Counting the levels of the field of a Gaussian charge

In the continuum in three dimensions, H = −½∇² + V(r) in atomic units, with V(r) = −erf(r)/r. For E = −0.008, −0.014 and −0.03, limit the number N(ℓ) of levels below E with angular momentum ℓ, and the total Σ(2ℓ + 1)N(ℓ).

Limits and their constants are rounded outwards to the digits shown (lower ones down, upper ones up), before being turned into whole counts; bounds on q may have an extra margin. The tables' limits and the percentages come from the printed numbers.

In t = ln r, N(ℓ) counts the levels of −d²/dt² − q below −λ², where λ = ℓ + ½ and q = r²(E − V)/0.5. At E = −0.008, q = 2r erf(r) − 0.016r², which peaks at r ≈ 62 and vanishes at 125. As q ≤ 62.51 ≤ 8.5², only ℓ ≤ 7 can count (Hardy). Each nodal interval needs its own share of ∫q₊^p dt, where q₊ = max(q, 0) (Bargmann for p = 1, otherwise Glaser–Martin–Grosse–Thirring):
∫q₊ dt ≈ 123.87, times 1/2, gives N ≤ 61.94/λ
∫q₊² dt ≈ 5206.7, times 3/16, gives N ≤ 976.3/λ³
∫q₊⁴ dt ≈ 1.3951×10⁷, times 945/8192, gives N ≤ 1610000/λ⁷
Solvable wells in t, with y ∝ r^b, give both limits. Morse's c + A(2y − y²) has ⌈(√A − √(λ² − c))/|b| − ½⌉ levels. A negative count means none. Interval arithmetic proves:
(a) Aimed at ℓ = 0, y = r/62 allows q ≥ −0.49 + 62(2y − y²), so N ≥ ⌈7.374 − √(λ² + 0.49)⌉.
(b) Aimed at ℓ = 5, y = r/62 allows q ≤ 1.99 + 61(2y − y²), so N ≤ ⌈7.311 − √(λ² − 1.99)⌉ for λ² > 1.99.
(c) Aimed at ℓ = 0, y = r/68 allows q ≤ 69(2y − y²), so N ≤ ⌈7.807 − λ⌉.
The table has the three integral limits that depend on λ, which are to be rounded down, and the lettered ones, which are to be rounded up. Then come the range that all the limits prove, and the true N from a validated node count.
ℓ | p=1 | p=2 | p=4 | (a) | (b) | (c) | proved | N
0 | 123.9 | 7820 | 207000000 | 6.51 | none | 7.31 | 7–8 | 7
1 | 41.3 | 290 | 94300 | 5.71 | 6.81 | 6.31 | 6–7 | 6
2 | 24.8 | 62.5 | 2640 | 4.77 | 5.25 | 5.31 | 5–6 | 5
3 | 17.7 | 22.8 | 251 | 3.80 | 4.11 | 4.31 | 4–5 | 4
4 | 13.8 | 10.8 | 43.1 | 2.81 | 3.04 | 3.31 | 3–4 | 3
5 | 11.3 | 5.87 | 10.6 | 1.82 | 1.995 | 2.31 | 2 | 2
6 | 9.53 | 3.56 | 3.29 | 0.83 | 0.97 | 1.31 | 1 | 1
7 | 8.26 | 2.32 | 1.21 | −0.16 | −0.05 | 0.31 | 0 | 0
The total, 140, is bracketed by 7 + 18 + 25 + 28 + 27 + 22 + 13 = 140 and 8 + 21 + 30 + 35 + 36 + 22 + 13 = 165. For ℓ ≤ 7, Bargmann alone allows 960, and all the integrals 684. Numerically, as λ rises from ½, N drops at λ ≈ 1.37, 2.41, 3.41, 4.41, 5.41, 6.41 and 7.41. These have Σλ ≈ 30.83 and Σλ³ ≈ 970.6, which are 50% and 99% of their Lieb–Thirring limits, 61.94 and 976.3.

At E = −0.014, q = 2r erf(r) − 0.028r², which peaks at r ≈ 36 and vanishes at 71.4. As q ≤ 35.72 ≤ 6.5², only ℓ ≤ 5 can count. The integrals are about 70.3002, 1699.1 and 1487500, so N ≤ 35.16/λ, 318.6/λ³ and 171600/λ⁷.
(a) Aimed at ℓ = 4, y = r/36 allows q ≥ −1.41 + 37(2y − y²), so N ≥ ⌈5.582 − √(λ² + 1.41)⌉.
(b) Aimed at ℓ = 0, y = r/33 allows q ≥ −0.52 + 34(2y − y²), so N ≥ ⌈5.330 − √(λ² + 0.52)⌉.
(c) Aimed at ℓ = 0, y = r/36 allows q ≤ 36(2y − y²), so N ≤ ⌈5.500 − λ⌉.
ℓ | p=1 | p=2 | p=4 | (a) | (b) | (c) | proved | N
0 | 70.4 | 2550 | 22000000 | 4.29 | 4.45 | 5.00 | 5 | 5
1 | 23.5 | 94.4 | 10100 | 3.66 | 3.66 | 4.00 | 4 | 4
2 | 14.1 | 20.4 | 282 | 2.81 | 2.72 | 3.00 | 3 | 3
3 | 10.1 | 7.44 | 26.7 | 1.88 | 1.75 | 2.00 | 2 | 2
4 | 7.82 | 3.50 | 4.60 | 0.92 | 0.77 | 1.00 | 1 | 1
5 | 6.40 | 1.92 | 1.13 | −0.05 | −0.22 | 0.00 | 0 | 0
The total is exactly 5 + 12 + 15 + 14 + 9 = 55.

At E = −0.03, q = 2r erf(r) − 0.06r², which peaks at r ≈ 17 and vanishes at 33.3. As q ≤ 16.67 ≤ 4.5², only ℓ ≤ 3 can count. The integrals are about 32.205, 368.78 and 70538, so N ≤ 16.11/λ, 69.15/λ³ and 8138/λ⁷.
(a) Aimed at ℓ = 2, y = r/17 allows q ≥ −1.52 + 18(2y − y²), so N ≥ ⌈3.742 − √(λ² + 1.52)⌉.
(b) Aimed at ℓ = 0, y = r/15 allows q ≥ −0.56 + 16(2y − y²), so N ≥ ⌈3.500 − √(λ² + 0.56)⌉.
(c) Aimed at ℓ = 0, y = r/17 allows q ≤ 17(2y − y²), so N ≤ ⌈3.624 − λ⌉.
ℓ | p=1 | p=2 | p=4 | (a) | (b) | (c) | proved | N
0 | 32.3 | 554 | 1050000 | 2.41 | 2.60 | 3.13 | 3–4 | 3
1 | 10.8 | 20.5 | 477 | 1.80 | 1.82 | 2.13 | 2–3 | 3
2 | 6.45 | 4.43 | 13.4 | 0.95 | 0.89 | 1.13 | 1–2 | 2
3 | 4.61 | 1.62 | 1.27 | 0.03 | −0.08 | 0.13 | 1 | 1
The total, 29, is bracketed by 3 + 6 + 5 + 7 = 21 and 4 + 9 + 10 + 7 = 30.